The equation of state of the Hubbard model with exchange on the kagome lattice

Spin-½ electrons move on an infinite two-dimensional lattice with sites A, B and C in each cell. Each cell's bonds, with the far end's cell offset in brackets, are A–B, A–C, B–C, B–A(1,0), C–A(0,1), B–C(1,−1). Each site has four bonds.

  H = Σ_bonds [−t T_ij + J S_i·S_j] + Σ_sites U d_i,

with T_ij = Σ_σ (c†_iσ c_jσ + h.c.), n_i = n_i↑ + n_i↓, d_i = n_i↑ n_i↓ and S_i the spin at i. Here t = 1, J = 0.4 and U = 8. Let e(n) be the ground-state energy per site at n electrons per site. What do bounds on it prove about the chemical potential, the charge gap at n = 1 and phase separation?

Bounds are rounded outwards (lower ones down, upper ones up), the lines' intercepts down and trial values Φ up. Percentages come from the printed numbers.

Lower bounds come from Anderson's argument. In a symmetry-averaged state equivalent terms have equal means, so one cell of H − μ Σ n_i has the same mean as any cluster operator h with the same total coefficient for each type of term. That mean is at least the lowest level of h over all particle numbers. All sites are equivalent. The coefficients are optimized on the sites A00 B00 C00 A01, and then on A01 B01 C01 A02 C10 A11 B11 C11, in 9 s a point. Sites are named by position, so B10 is site B of cell (1,0). Upper bounds are from mean-field states or strips in matrix-product states of bond dimension up to 64. The gap between the two is given relative to the energy that the upper bound gains over uncorrelated sites, filled at random so as to minimize just the on-site terms.

At n = 1, with sites numbered from 1 as listed, the coefficients on four sites, at μ = 5.37, round to
  h = −1.34 T_12 − 3.81(T_13 + T_23)/2 − 0.85 T_34 + 1.27 S_1·S_2 + 1.75(S_1·S_3 + S_2·S_3)/2 − 0.62 S_3·S_4 + 10.47(d_1 + d_2)/2 + 13.46 d_3 + 0.07 d_4 − 8.1(n_1 + n_2)/2 − 7.99 n_3 − 0.02 n_4.
With 0, 1, 2, … electrons the lowest levels are about 0.00, −9.73, −17.02, −18.868, −18.878, −18.880, −17.57, −14.87, −8.22. The proved minimum gives e ≥ [−18.8800 + 5.37 × 3]/3 ≥ −0.924. A separate certificate, not shown, has less rounded coefficients, and its own minimum over all particle numbers gives −0.923.

The table's other lower bounds, including all those on 8 sites, come from separate certificates that are not shown. Unless stated otherwise, what follows uses the better lower bound in each row. Each certificate holds at every density, as a line of slope μ below e(n).
n | lower bound, 4 sites | lower bound, 8 sites | upper bound | uncorrelated sites | gap | the better bound's line
1/3 | −1.264 | −1.146 | −0.896 | 0 | 28% | −0.461 − 2.055n
2/3 | −1.746 | −1.464 | −1.188 | 0 | 23% | −1.652 + 0.281n
1 | −0.923 | −0.764 | −0.549 | 0 | 39% | −5.471 + 4.707n
4/3 | 1.511 | 1.605 | 1.780 | 2.667 | 20% | −9.509 + 8.335n
5/3 | 4.668 | 4.678 | 4.684 | 5.333 | 0.92% | −11.737 + 9.849n
Exactly, e(0) = 0 and e(2) = 8.

Since e is convex, its slopes on either side of n lie between those of any chords to a lower and a higher density. The best chords give:
  n = 1/3: μ ≥ (−1.146 − 0)/(1/3) ≥ −3.44 and μ ≤ (−1.188 + 1.146)/(1/3) ≤ −0.12
  n = 2/3: μ ≥ (−1.464 + 0.896)/(1/3) ≥ −1.71 and μ ≤ (−0.549 + 1.464)/(1/3) ≤ 2.75
  n = 1: μ ≥ (−0.764 + 1.188)/(1/3) ≥ 1.27 and μ ≤ (1.780 + 0.764)/(1/3) ≤ 7.64
  n = 4/3: μ ≥ (1.605 + 0.549)/(1/3) ≥ 6.46 and μ ≤ (4.684 − 1.605)/(1/3) ≤ 9.24
  n = 5/3: μ ≥ (4.678 − 1.780)/(1/3) ≥ 8.69 and μ ≤ (8 − 4.678)/(1/3) ≤ 9.97
The charge gap at n = 1, the jump of the slope, is at most 7.64 − 1.27 = 6.37. Chords cannot show that it is positive.

If two densities coexist, e is linear between them. That rules out these pairs, and any that enclose them:
  0 and 2/3: mixed with weights 1/2 and 1/2, they have energy at least −0.732, but e(1/3) ≤ −0.896;
  1/3 and 1: mixed with weights 1/2 and 1/2, they have energy at least −0.955, but e(2/3) ≤ −1.188;
  2/3 and 4/3: mixed with weights 1/2 and 1/2, they have energy at least 0.070, but e(1) ≤ −0.549;
  1 and 5/3: mixed with weights 1/2 and 1/2, they have energy at least 1.957, but e(4/3) ≤ 1.780;
  4/3 and 2: mixed with weights 1/2 and 1/2, they have energy at least 4.802, but e(5/3) ≤ 4.684.

At a given μ the density minimizes e − μn. A line a + sn and a trial value Φ of e − μn then require a + (s − μ)n ≤ Φ.
  At μ = 0.5 the state with n = 2/3 reaches −1.521, so n ≥ (−1.521 + 0.461)/(−2.055 − 0.5) ≥ 0.41 and n ≤ (−1.521 + 5.471)/(4.707 − 0.5) ≤ 0.94.
  At μ = 2.5 the state with n = 1 reaches −3.049, so n ≥ (−3.049 + 1.652)/(0.281 − 2.5) ≥ 0.62 and n ≤ (−3.049 + 5.471)/(4.707 − 2.5) ≤ 1.10.
  At μ = 5 the state with n = 1 reaches −5.549, so n ≥ (−5.549 + 1.652)/(0.281 − 5) ≥ 0.82 and n ≤ (−5.549 + 9.509)/(8.335 − 5) ≤ 1.19.
  At μ = 7.5 the state with n = 4/3 reaches −8.220, so n ≥ (−8.220 + 5.471)/(4.707 − 7.5) ≥ 0.98 and n ≤ (−8.220 + 11.737)/(9.849 − 7.5) ≤ 1.50.